Binary alloy on the pyrochlore lattice, with V₁, V₂, V₃′ and W

The infinite pyrochlore lattice has sites (0,0,0), (1,1,0), (1,0,1), (0,1,1), repeated with periods (2,2,0), (2,0,2) and (0,2,2), with metric R² = x² + y² + z². Each site has an occupation n = 0 or 1, and H = Σ V nᵢnⱼ + Σ W nᵢnⱼnₖ, counting each pair once, with couplings labelled by symmetry class. A solute atom has n = 1, and a host atom n = 0. W acts on every image of the equilateral triangle (0,0,0), (1,1,0), (1,0,1) (2 per site).

class | R² | example | pairs per site
1 | 2 | (0,0,0) to (1,1,0) | 3
2 | 6 | (0,0,0) to (2,−1,1) | 6
3′ | 8 | (0,0,0) to (2,2,0), a site at its midpoint | 3

Bound the least energy per site E₀ at each concentration θ from 0 to 1/2, for (V₁, V₂, V₃′, W) = (8, 2, 1, 2), (3, 2, 2, −1) and (20, −7, 4, 6).

With spatial averages θ = ⟨n⟩, P = ⟨nᵢnⱼ⟩ and T = ⟨nᵢnⱼnₖ⟩, the energy per site is E = 3V₁P₁ + 6V₂P₂ + 3V₃′P₃′ + 2WT. An inequality that holds in every state of a small cluster can be averaged over all the cluster's symmetry images. That makes it a linear constraint on these moments in any configuration, periodic or not. Below, a, b, c, … are the values on a cluster's sites, in order, and brackets give the classes of their pairs. Coexisting domains of two structures attain the chord between their points (θ, E). Kanamori's method proves a chord to be E₀ by writing E minus the chord as a sum of nonnegative terms.

For (8, 2, 1, 2), E = 24P₁ + 12P₂ + 3P₃′ + 4T. A search of periodic cells suggests these structures, with moments (θ, P₁, P₂, P₃′, T):
I: the pure host; (0, 0, 0, 0, 0); E = 0
II: solute atoms only where x + y − z ≡ 2 mod 8 (8-site cell, space group R-3m); (1/8, 0, 0, 0, 0); E = 0
III: solute atoms only at (0,0,0), (3,3,0), (0,5,1), (0,3,3), (0,1,5), with periods (2,0,2), (2,6,−4), (−2,6,4) (36-site cell, space group P-1); (5/36, 0, 0, 1/108, 0); E = 1/36
IV: solute atoms only where 3y + z ≡ 1 mod 6 (12-site cell, space group C2/c); (1/6, 0, 0, 1/18, 0); E = 1/6
V: solute atoms only where x + y − z ≡ 2 mod 4 (4-site cell, space group R-3m); (1/4, 0, 0, 1/4, 0); E = 3/4
VI: solute atoms only where 3x + z ≡ 0, 2 mod 6 (12-site cell, space group C2/c); (1/3, 1/18, 1/18, 2/9, 0); E = 8/3
VII: solute atoms only at (1,0,−3), (1,3,−2), (0,0,0), (1,1,0), (1,3,2), (0,3,3), (1,0,5), (0,1,5), with periods (2,2,0), (2,−2,0), (2,0,10) (20-site cell, space group C2); (2/5, 1/10, 1/10, 4/15, 0); E = 22/5
VIII: solute atoms only where x ≡ 1 mod 2 (4-site cell, space group Imma); (1/2, 1/6, 1/6, 1/2, 0); E = 15/2

Chord I–II is exact, as E = 24P₁ + 12P₂ + 3P₃′ + 4T ≥ 0.
On the 7-site cluster a (2,1,−1), b (1,2,−1), c (0,0,0), d (1,1,0), e (2,2,0), f (1,0,1), g (0,1,1) [ab, ad, ae, bd, be, cd, cf, cg, de, df, dg, fg in class 1; ac, af, bc, bg, ef, eg in 2; ag, bf, ce in 3′], the integer N = a+b+c+d+e+f+g has ⟨N⟩ = 7θ and ⟨N²⟩ = 7θ + 24P₁ + 12P₂ + 6P₃′, so (N−1)(N−2) ≥ 0 gives L₁ = 1 − 7θ + 12P₁ + 6P₂ + 3P₃′ ≥ 0.
Chord II–III is not proved: E − (2θ − 2/7) = (2/7)L₁ + (144/7)P₁ + (72/7)P₂ + (15/7)P₃′ + 4T ≥ 0 falls 1/28 short.
Chord III–IV is not proved: E − (5θ − 5/7) = (5/7)L₁ + (108/7)P₁ + (54/7)P₂ + (6/7)P₃′ + 4T ≥ 0 falls 1/21 short, at moments (1/7, 0, 0, 0, 0) for which no structure was found.
Chord IV–V is exact, as E − (7θ − 1) = L₁ + 12P₁ + 6P₂ + 4T ≥ 0.
On the sites of L₁, N = a+b+c+2d+e+f+g has ⟨N⟩ = 8θ and ⟨N²⟩ = 10θ + 36P₁ + 12P₂ + 6P₃′, so (N−2)(N−3) ≥ 0 gives L₂ = 1 − 5θ + 6P₁ + 2P₂ + P₃′ ≥ 0.
On the 7-site cluster a (2,1,−1), b (1,2,−1), c (0,0,0), d (1,1,0), e (2,2,0), f (1,0,1), g (0,1,1), add these lines, whose means follow the arrows:
  −(a + b + c + e + f + g) − 2d → −8θ
  ad + bd + cd + de + df + dg → 6P₁
  ac + af + bc + bg + ef + eg → 6P₂
  abe + cfg → 2T
Over 2⁷ states the least sum is −2, so L₃ = 1 − 4θ + 3P₁ + 3P₂ + T ≥ 0.
Chord V–VI is exact, as E − (23θ − 5) = 3L₂ + 2L₃ + 2T ≥ 0.
On the tetrahedron a (−1,−1,0), b (0,0,0), c (1,0,1), d (0,1,1) [ab, bc, bd, cd in 1; ac, ad in 2], N = a+b+c+d has ⟨N⟩ = 4θ and ⟨N²⟩ = 4θ + 8P₁ + 4P₂, so (N−1)(N−2) ≥ 0 gives L₄ = 1 − 4θ + 4P₁ + 2P₂ ≥ 0.
On the sites of L₁, N = a+b+c+d+e+f+g has ⟨N⟩ = 7θ and ⟨N²⟩ = 7θ + 24P₁ + 12P₂ + 6P₃′, so (N−2)(N−3) ≥ 0 gives L₅ = 3 − 14θ + 12P₁ + 6P₂ + 3P₃′ ≥ 0.
Chord VI–VII is exact, as E − (26θ − 6) = 3L₄ + L₅ + 4T ≥ 0.
On the sites of L₁, N = a+b+c+2d+e+f+g has ⟨N⟩ = 8θ and ⟨N²⟩ = 10θ + 36P₁ + 12P₂ + 6P₃′, so (N−3)(N−4) ≥ 0 gives L₆ = 6 − 23θ + 18P₁ + 6P₂ + 3P₃′ ≥ 0.
Chord VII–VIII is exact, as E − (31θ − 8) = 2L₃ + L₆ + 2T ≥ 0.

The formation energies E − 43θ are −43/8 (II), −107/18 (III), −7 (IV), −10 (V), −35/3 (VI), −64/5 (VII) and −14 (VIII). A linear program at fixed θ also bounds E₀, starting from the range that the one-site moment leaves each term alone (Fréchet's inequalities). The table gives its bound at the θ of II, III, IV, V, VI, VII and VIII as larger clusters are admitted, and the worst gap there, relative to the 11/4 by which VIII beats a random arrangement with the same θ, which has E = 41/4.

θ | 1/8 | 5/36 | 1/6 | 1/4 | 1/3 | 2/5 | 1/2 | gap
each term alone (Fréchet) | 0 | 0 | 0 | 0 | 0 | 0 | 0 | 273%
plus L on ≤ 4 sites | 0 | 0 | 0 | 0 | 2 | 18/5 | 6 | 55%
plus L on ≤ 7 sites | 0 | 0 | 1/6 | 3/4 | 8/3 | 22/5 | 15/2 | 1.0%

For (3, 2, 2, −1), E = 9P₁ + 12P₂ + 6P₃′ − 2T. The candidates are:
I: θ = 0, E = 0
II: θ = 1/8, E = 0
IX: solute atoms only at (1,0,−3), (0,1,−3), (3,2,−3), (2,3,−3), (0,0,0), (1,1,0), (−2,2,0), (−1,3,0), (3,1,2), (1,3,2), (0,0,4), (−2,2,4), (3,3,4), (1,5,4), (0,−1,7), (−1,0,7), (2,1,7), (1,2,7), with periods (4,4,0), (4,−4,0), (4,0,12) (96-site cell, space group C2/m); (3/16, 1/36, 0, 0, 0); E = 1/4
X: solute atoms only at (1,0,−3), (2,0,−2), (−1,0,−1), (0,3,−1), (1,−3,0), (2,−2,0), (−1,−1,0), (0,0,0), (5,1,0), (−1,3,0), (2,6,0), (−4,1,1), (2,3,1), (1,3,2), (5,3,2), (2,4,2), (1,−2,3), (3,0,3), (−2,1,3), (1,0,5), (0,5,5), with periods (4,4,−4), (2,2,8), (−2,8,2) (100-site cell, space group R3m); (21/100, 1/20, 0, 0, 3/200); E = 21/50
XI: solute atoms only at (2,−2,0), (3,−1,0), (0,0,0), (4,0,0), (−3,1,0), (1,1,0), (−3,0,1), (0,1,1), (7,2,1), (6,3,1), (0,−2,2), (3,1,2), (2,4,2), (3,5,2), (0,−1,3), (2,1,3), (3,4,3), (5,1,4), (0,4,4), (5,0,5), (4,1,5), (1,4,5), with periods (4,4,−4), (2,2,8), (−2,8,2) (100-site cell, space group Cm); (11/50, 4/75, 1/300, 1/300, 3/200); E = 51/100
XII: solute atoms only at (1,0,−3), (0,1,−3), (0,0,0), (1,1,0), (−2,0,2), (1,3,2), (1,0,5), (0,1,5), with periods (2,−2,0), (4,4,0), (2,2,8) (32-site cell, space group Cmcm); (1/4, 1/16, 0, 1/24, 0); E = 13/16
XIII: solute atoms only where z ≡ 0 mod 3 (12-site cell, space group I4₁/amd); (1/3, 1/9, 0, 1/9, 0); E = 5/3
XIV: solute atoms only where 3x − z ≡ 0, 1, 7, 8 mod 10 (20-site cell, space group I4₁/a); (2/5, 1/5, 1/15, 1/15, 1/5); E = 13/5
XV: solute atoms only at (0,2,−2), (1,3,−2), (0,3,−1), (0,0,0), (−2,2,0), (3,3,0), (1,0,1), (0,1,1), (3,2,1), (2,3,1), (−2,0,2), (−1,1,2), (−1,0,3), (2,1,3), (1,2,3), (1,1,4), with periods (0,4,0), (4,0,4), (4,0,−4) (32-site cell, space group P-4m2); (1/2, 1/4, 1/6, 1/6, 1/8); E = 5

On (0,0,0), (1,1,0), (1,0,1) [all pairs in class 1; abc in T], ⟨ab(1−c) + ac(1−b) + bc(1−a)⟩ = 3P₁ − 3T, so L₇ = P₁ − T ≥ 0.
Chord I–II is exact, as E = 2L₇ + 7P₁ + 12P₂ + 6P₃′ ≥ 0.
Chord II–IX is not proved: E − (4θ − 4/7) = (4/7)L₁ + 2L₇ + (1/7)P₁ + (60/7)P₂ + (30/7)P₃′ ≥ 0 falls 1/14 short, at moments (1/7, 0, 0, 0, 0) for which no structure was found.
On the octahedron a (2,1,−1), b (1,2,−1), c (0,0,0), d (2,2,0), e (1,0,1), f (0,1,1), add:
  −(a + b + c + d + e + f) → −6θ
  ab + ad + bd + ce + cf + ef → 6P₁
  ac + ae + bc + bf + de + df → 6P₂
  af + be + cd → 3P₃′
  −(abd + cef) → −2T
Over 2⁶ states the least sum is −1, so L₈ = 1 − 6θ + 6P₁ + 6P₂ + 3P₃′ − 2T ≥ 0.
On the sites of L₃, add:
  −(a + b + c + d + e + f + g) → −7θ
  ab + ad + ae + bd + be + cd + cf + cg + de + df + dg + fg → 12P₁
  ac + af + bc + bg + ef + eg → 6P₂
  ag + bf + ce → 3P₃′
  −(abd + ade + bde + cdf + cdg + dfg) → −6T
Over 2⁷ states the least sum is −1, so L₉ = 1 − 7θ + 12P₁ + 6P₂ + 3P₃′ − 6T ≥ 0.
Chord IX–X is not proved: E − ((68/9)θ − 109/90) = (71/270)L₁ + (83/90)L₈ + (7/270)L₉ + (71/15)P₂ + (71/30)P₃′ ≥ 0 falls 2/45 short, at moments (1/5, 1/30, 0, 0, 0) for which no structure was found.
Chord X–XI is not proved: E − (9θ − 3/2) = (3/2)L₈ + 3P₂ + (3/2)P₃′ + T ≥ 0 falls 3/100 short.
On the sites of L₃, add:
  d → θ
  −(ad + bd + cd + de + df + dg) → −6P₁
  ac + af + bc + bg + ef + eg → 6P₂
  ag + bf + ce → 3P₃′
  abd + ade + bde + cdf + cdg + dfg → 6T
Over 2⁷ states the least sum is 0, so L₁₀ = θ − 6P₁ + 6P₂ + 3P₃′ + 6T ≥ 0.
Chord XI–XII is not proved: E − ((121/12)θ − 103/60) = (103/60)L₈ + (13/60)L₁₀ + (2/5)P₂ + (1/5)P₃′ + (2/15)T ≥ 0 falls 1/120 short.
Chord XII–XIII is exact, as E − ((41/4)θ − 7/4) = (7/4)L₈ + (1/4)L₁₀ ≥ 0.
On the octahedron a (2,1,−1), b (1,2,−1), c (0,0,0), d (2,2,0), e (1,0,1), f (0,1,1) [ab, ad, bd, ce, cf, ef in 1; ac, ae, bc, bf, de, df in 2; af, be, cd in 3′], N = a+b+c+d+e+f has ⟨N⟩ = 6θ and ⟨N²⟩ = 6θ + 12P₁ + 12P₂ + 6P₃′, so (N−2)(N−3) ≥ 0 gives L₁₁ = 1 − 4θ + 2P₁ + 2P₂ + P₃′ ≥ 0.
On the sites of L₁, N = a+b+c−d+e+f+g has ⟨N⟩ = 5θ and ⟨N²⟩ = 7θ + 12P₂ + 6P₃′, so (N−1)(N−2) ≥ 0 gives L₁₂ = 1 − 4θ + 6P₂ + 3P₃′ ≥ 0.
Chord XIII–XIV is exact, as E − (14θ − 3) = L₈ + (3/2)L₁₁ + (1/2)L₁₂ ≥ 0.
On the sites of L₈, add:
  −3(a + b + c + d + e + f) → −18θ
  2(ab + ad + bd + ce + cf + ef) → 12P₁
  ac + ae + bc + bf + de + df → 6P₂
  af + be + cd → 3P₃′
  −2(abd + cef) → −4T
Over 2⁶ states the least sum is −5, so L₁₃ = 5 − 18θ + 12P₁ + 6P₂ + 3P₃′ − 4T ≥ 0.
On the sites of L₁, N = a+b+c−d+e+f+g has ⟨N⟩ = 5θ and ⟨N²⟩ = 7θ + 12P₂ + 6P₃′, so (N−2)(N−3) ≥ 0 gives L₁₄ = 1 − 3θ + 2P₂ + P₃′ ≥ 0.
Chord XIV–XV is exact, as E − (24θ − 7) = (3/2)L₁₁ + (1/2)L₁₃ + 3L₁₄ ≥ 0.
The formation energies E − 25θ are −25/8 (II), −71/16 (IX), −483/100 (X), −499/100 (XI), −87/16 (XII), −20/3 (XIII), −37/5 (XIV) and −15/2 (XV). At θ = 2/5 the linear program's bound, with Fréchet's inequalities always kept, drops from 13/5 to 5/2 without L₁₁. No other single L matters there.

For (20, −7, 4, 6), E = 60P₁ − 42P₂ + 12P₃′ + 12T. The candidates are:
I: θ = 0, E = 0
XVI: solute atoms only at (0,0,0), (3,2,1), (1,3,2), (2,1,3), with periods (4,0,0), (0,4,0), (0,0,4) (16-site cell, space group P4₃32); (1/4, 0, 1/8, 0, 0); E = −21/4
XVII: solute atoms only where 2x + y ≡ 0, 1 mod 4 (8-site cell, space group P4₃22); (1/2, 1/6, 1/3, 1/6, 0); E = −2

On a (1,2,−1), b (0,0,0), c (1,1,0), d (2,2,0), e (3,3,0), f (1,0,1), g (0,1,1), k (3,2,1), l (2,3,1), m (1,−1,2), o (2,0,2), p (3,1,2), r (4,2,2), s (3,0,3), t (2,1,3), add:
  4(a + m + r) + c + d + f + k + o + p → 18θ
  2(bg + el + st) + cg + dl + fg + kl + ot + pt → 12P₁
  −(ck + cl + co + df + dg + dp + fp + ft + go + ko + kt + lp) − 2(ab + ae + ag + al + bm + er + gm + lr + ms + mt + rs + rt) → −36P₂
  bd + bo + ce + ep + fs + ks → 6P₃′
  bl + bt + eg + et + gs + ls − (bk + bp + cs + ds + ef + eo) → 0, in a further class 5, with R² = 14
Over 2¹⁵ states the least sum is 0, so L₁₅ = 3θ + 2P₁ − 6P₂ + P₃′ ≥ 0.
Chord I–XVI is exact, as E + 21θ = 7L₁₅ + 46P₁ + 5P₃′ + 12T ≥ 0.
On the regular tetrahedron a (0,0,0), b (1,1,0), c (1,0,1), d (0,1,1) [all pairs in class 1], N = a+b+c+d has ⟨N⟩ = 4θ and ⟨N²⟩ = 4θ + 12P₁, so (N−1)(N−2) ≥ 0 gives L₁₆ = 1 − 4θ + 6P₁ ≥ 0.
On a (0,0,0), b (1,1,0), c (2,2,0), d (3,3,0), e (1,0,1), f (0,1,1), g (3,2,1), k (2,3,1), l (2,0,2), m (3,1,2), o (0,2,2), p (1,3,2), r (3,0,3), s (2,1,3), t (1,2,3), u (0,3,3), add:
  −4(b + c + e + f + g + k + l + m + o + p + s + t) − 6(a + d + r + u) → −72θ
  4(be + bf + cg + ck + ef + gk + lm + ls + ms + op + ot + pt) + 2(ab + ae + af + bc + cd + dg + dk + el + fo + gm + kp + lr + mr + ou + pu + rs + st + tu) → 84P₁
  −(bg + bk + bl + bo + ce + cf + cm + cp + em + eo + es + fl + fp + ft + gl + gp + gs + km + ko + kt + lt + mt + os + ps) → −24P₂
  4(ac + al + ao + bd + dm + dp + er + fu + gr + ku + rt + su) → 48P₃′
  −(abe + abf + aef + cdg + cdk + dgk + lmr + lrs + mrs + opu + otu + ptu) − 3(bef + cgk + lms + opt) → −24T
Over 2¹⁶ states the least sum is −24, so L₁₇ = 2 − 6θ + 7P₁ − 2P₂ + 4P₃′ − 2T ≥ 0.
On a cluster of 18 sites, optimized weights (not listed), checked on all 2¹⁸ states, give L₁₈ = 1 + θ + 8P₁ − 10P₂ + 5P₃′ − 4T ≥ 0.
Chord XVI–XVII is not proved: E − (13θ − 79/9) = (37/6)L₁₅ + (113/18)L₁₆ + (10/9)L₁₇ + (5/18)L₁₈ + (46/3)T ≥ 0 falls 5/18 short, at moments (7/18, 5/54, 25/108, 1/27, 0) for which no structure was found.
The formation energies E − 42θ are −63/4 (XVI) and −23 (XVII). At θ = 1/2 the linear program's bound drops from −2 to −49/22 without L₆, −29/5 without L₁₅ and −17/5 without L₁₆. No other single L matters there.

The searches whose results were kept took 4 s.